Sharing the field among bonds: the XYZ model in a field on two triangles that share a side

Each site has a spin ½ with Pauli matrices X, Y, Z, and a string is a product of these. Enclose the lowest eigenvalue E₀ of
  (a) H = −8X₁X₂ + Z₁Z₂ − 8X₁X₃ + Z₁Z₃ − 8X₂X₃ + Z₂Z₃ − 8X₂X₄ + Z₂Z₄ − 8X₃X₄ + Z₃Z₄ − 6Z₁ − 9Z₂ − 9Z₃ − 6Z₄
  (b) H = −3X₁X₂ − Y₁Y₂ − 3X₁X₃ − 2Y₁Y₃ − Z₁Z₃ − 5X₂X₃ − Y₂Y₃ − 3X₂X₄ − 2Y₂Y₄ − Z₂Z₄ − 3X₃X₄ − Y₃Y₄ − 8Z₁ − 3Z₂ − 3Z₃ − 8Z₄
  (c) H = −5X₁X₂ − 2Y₁Y₂ − 5X₁X₃ − Y₁Y₃ − 5X₂X₃ − Y₂Y₃ − 5X₂X₄ − Y₂Y₄ − Z₂Z₄ − 3X₃X₄ − Y₃Y₄ − Z₃Z₄ − Z₁ − 3Z₂ − 6Z₃ − Z₄
  (d) H = −2X₁X₂ − Y₁Y₂ − 2X₁X₃ − Y₁Y₃ − 2X₂X₃ − 2X₂X₄ − Y₂Y₄ − 2X₃X₄ − Y₃Y₄ − 2Z₁ − 4Z₂ − 4Z₃ − 2Z₄

Bounds are rounded outwards (lower ones down, upper ones up). Percentages come from the rounded numbers as printed.

(a) Giving each term its own lowest eigenvalue, E₀ ≥ −75. On one bond, ZZ = q = ±1 is conserved, so YY = −qXX and the second Z is q times the first. That leaves two anticommuting strings, so xXX + yYY + zZZ with fields −b and −b′ has the lowest level qz − √((x − qy)² + (b + qb′)²), listed below for q = 1 and then −1. Each site's field may be divided among its bonds so as to raise the total. Split H into the left sides of
  −8X₁X₂ + Z₁Z₂ − 3Z₁ − 3Z₂ ≥ min(1 − √(8² + 6²), −1 − √(8² + 0²)) = −9
  −8X₁X₃ + Z₁Z₃ − 3Z₁ − 3Z₃ ≥ −9
  −8X₂X₃ + Z₂Z₃ − 3Z₂ − 3Z₃ ≥ −9
  −8X₂X₄ + Z₂Z₄ − 3Z₂ − 3Z₄ ≥ −9
  −8X₃X₄ + Z₃Z₄ − 3Z₃ − 3Z₄ ≥ −9
So E₀ ≥ −45.

Both values of q tie on every bond, as these fields are tuned to make a product state exact. With ⟨Z⟩ = 1/3 and ⟨X⟩ = 2√2/3 on every site, ⟨H⟩ = −40·(8/9) + 5·(1/9) − 30·(1/3) = −45. The bounds meet, so E₀ = −45.

(b) Term by term, E₀ ≥ −48. Split H into the left sides of
  −3X₁X₂ − Y₁Y₂ − 3Z₁ − Z₂ ≥ min(−√(2² + 4²), −√(4² + 2²)) = −2√5
  −3X₁X₃ − 2Y₁Y₃ − Z₁Z₃ − 5Z₁ ≥ min(−1 − √(1² + 5²), 1 − √(5² + 5²)) = −1 − √26
  −5X₂X₃ − Y₂Y₃ − 2Z₂ − 2Z₃ ≥ min(−√(4² + 4²), −√(6² + 0²)) = −6
  −3X₂X₄ − 2Y₂Y₄ − Z₂Z₄ − 5Z₄ ≥ −1 − √26
  −3X₃X₄ − Y₃Y₄ − Z₃ − 3Z₄ ≥ −2√5
So E₀ ≥ −8 − 4√5 − 2√26 ≥ −27.1424.

For an upper bound, take these blocks side by side (unnormalized, with Z = 1 on ↑):
  3|↑⟩ − |↓⟩ on site 1, with ⟨X₁⟩ = −3/5, ⟨Y₁⟩ = 0, ⟨Z₁⟩ = 4/5
  5|↑↑⟩ − 3|↑↓⟩ − 3|↓↑⟩ + 2|↓↓⟩ on sites 2 and 3, with ⟨X₂⟩ = ⟨X₃⟩ = −42/47, ⟨Y₂⟩ = ⟨Y₃⟩ = 0, ⟨Z₂⟩ = ⟨Z₃⟩ = 21/47, ⟨X₂X₃⟩ = 38/47, ⟨Y₂Y₃⟩ = −2/47
  3|↑⟩ − |↓⟩ on site 4, with ⟨X₄⟩ = −3/5, ⟨Y₄⟩ = 0, ⟨Z₄⟩ = 4/5
A term's mean is the product of its parts' means in the blocks. This gives ⟨H⟩ = −3·(−3/5)·(−42/47) − 3·(−3/5)·(−42/47) − (4/5)·(21/47) − 5·(38/47) + 2/47 − 3·(−42/47)·(−3/5) − (21/47)·(4/5) − 3·(−42/47)·(−3/5) − 8·(4/5) − 3·(21/47) − 3·(21/47) − 8·(4/5) = −6258/235 ≤ −26.6297.

Hence −27.1424 ≤ E₀ ≤ −26.6297, a gap of 1.9% of the trial energy's depth below the spectrum's mean (at 0). Numerically (uncertified) E₀ ≈ −26.8099, so the lower bound has 65% of the slack.

(c) Term by term, E₀ ≥ −42. Split H into the left sides of
  −5X₁X₂ − 2Y₁Y₂ + (1/2)Z₁ − Z₂ ≥ min(−√(3² + (1/2)²), −√(7² + (3/2)²)) = −√205/2
  −5X₁X₃ − Y₁Y₃ − (3/2)Z₁ − 3Z₃ ≥ min(−√(4² + (9/2)²), −√(6² + (3/2)²)) = −3√17/2
  −5X₂X₃ − Y₂Y₃ − 2Z₂ − (5/2)Z₃ ≥ min(−√(4² + (9/2)²), −√(6² + (1/2)²)) = −√145/2
  −5X₂X₄ − Y₂Y₄ − Z₂Z₄ − Z₄ ≥ min(−1 − √(4² + 1²), 1 − √(6² + 1²)) = −1 − √17
  −3X₃X₄ − Y₃Y₄ − Z₃Z₄ − (1/2)Z₃ ≥ min(−1 − √(2² + (1/2)²), 1 − √(4² + (1/2)²)) = −1 − √17/2
So E₀ ≥ −2 − 3√17 − √145/2 − √205/2 ≥ −27.5491.

For an upper bound, take these blocks side by side:
  5|↑↑↑⟩ − 4|↑↑↓⟩ − 5|↑↓↑⟩ + 3|↑↓↓⟩ − 6|↓↑↑⟩ + 3|↓↑↓⟩ + 4|↓↓↑⟩ − 2|↓↓↓⟩ on sites 1, 2 and 3, with ⟨Z₁⟩ = ⟨Y₂Y₃⟩ = 1/14, ⟨X₂⟩ = −67/70, ⟨Y₂⟩ = ⟨Y₃⟩ = 0, ⟨Z₂⟩ = 8/35, ⟨X₃⟩ = −61/70, ⟨Z₃⟩ = 16/35, ⟨X₁X₂⟩ = 67/70, ⟨X₁X₃⟩ = 61/70, ⟨Y₁Y₂⟩ = ⟨Y₁Y₃⟩ = 11/70, ⟨X₂X₃⟩ = 59/70
  4|↑⟩ − 3|↓⟩ on site 4, with ⟨X₄⟩ = −24/25, ⟨Y₄⟩ = 0, ⟨Z₄⟩ = 7/25
This gives ⟨H⟩ = −5·(67/70) − 2·(11/70) − 5·(61/70) − 11/70 − 5·(59/70) − 1/14 − 5·(−67/70)·(−24/25) − (8/35)·(7/25) − 3·(−61/70)·(−24/25) − (16/35)·(7/25) − 1/14 − 3·(8/35) − 6·(16/35) − 7/25 = −24.976.

Hence −27.5491 ≤ E₀ ≤ −24.976, a gap of 10% of the trial energy's depth below the spectrum's mean (at 0). Numerically E₀ ≈ −25.2652, so the lower bound has 89% of the slack.

(d) Term by term, E₀ ≥ −26. Split H into the left sides of
  −2X₁X₂ − Y₁Y₂ − Z₁ − (3/2)Z₂ ≥ min(−√(1² + (5/2)²), −√(3² + (1/2)²)) = −√37/2
  −2X₁X₃ − Y₁Y₃ − Z₁ − 2Z₃ ≥ min(−√(1² + 3²), −√(3² + 1²)) = −√10
  −2X₂X₃ − (1/2)Z₂ ≥ min(−√(2² + (1/2)²), −√(2² + (1/2)²)) = −√17/2
  −2X₂X₄ − Y₂Y₄ − 2Z₂ − Z₄ ≥ −√10
  −2X₃X₄ − Y₃Y₄ − 2Z₃ − Z₄ ≥ −√10
So E₀ ≥ −3√10 − √17/2 − √37/2 ≥ −14.5898.

For an upper bound, take these blocks side by side:
  2|↑⟩ + |↓⟩ on site 1, with ⟨X₁⟩ = 4/5, ⟨Y₁⟩ = 0, ⟨Z₁⟩ = 3/5
  2|↑⟩ + |↓⟩ on site 2, with ⟨X₂⟩ = 4/5, ⟨Y₂⟩ = 0, ⟨Z₂⟩ = 3/5
  2|↑⟩ + |↓⟩ on site 3, with ⟨X₃⟩ = 4/5, ⟨Y₃⟩ = 0, ⟨Z₃⟩ = 3/5
  2|↑⟩ + |↓⟩ on site 4, with ⟨X₄⟩ = 4/5, ⟨Y₄⟩ = 0, ⟨Z₄⟩ = 3/5
This gives ⟨H⟩ = −2·(4/5)·(4/5) − 2·(4/5)·(4/5) − 2·(4/5)·(4/5) − 2·(4/5)·(4/5) − 2·(4/5)·(4/5) − 2·(3/5) − 4·(3/5) − 4·(3/5) − 2·(3/5) = −68/5 = −13.6.

Hence −14.5898 ≤ E₀ ≤ −13.6, a gap of 7.3% of the trial energy's depth below the spectrum's mean (at 0). Numerically E₀ ≈ −13.8227, so the lower bound has 78% of the slack.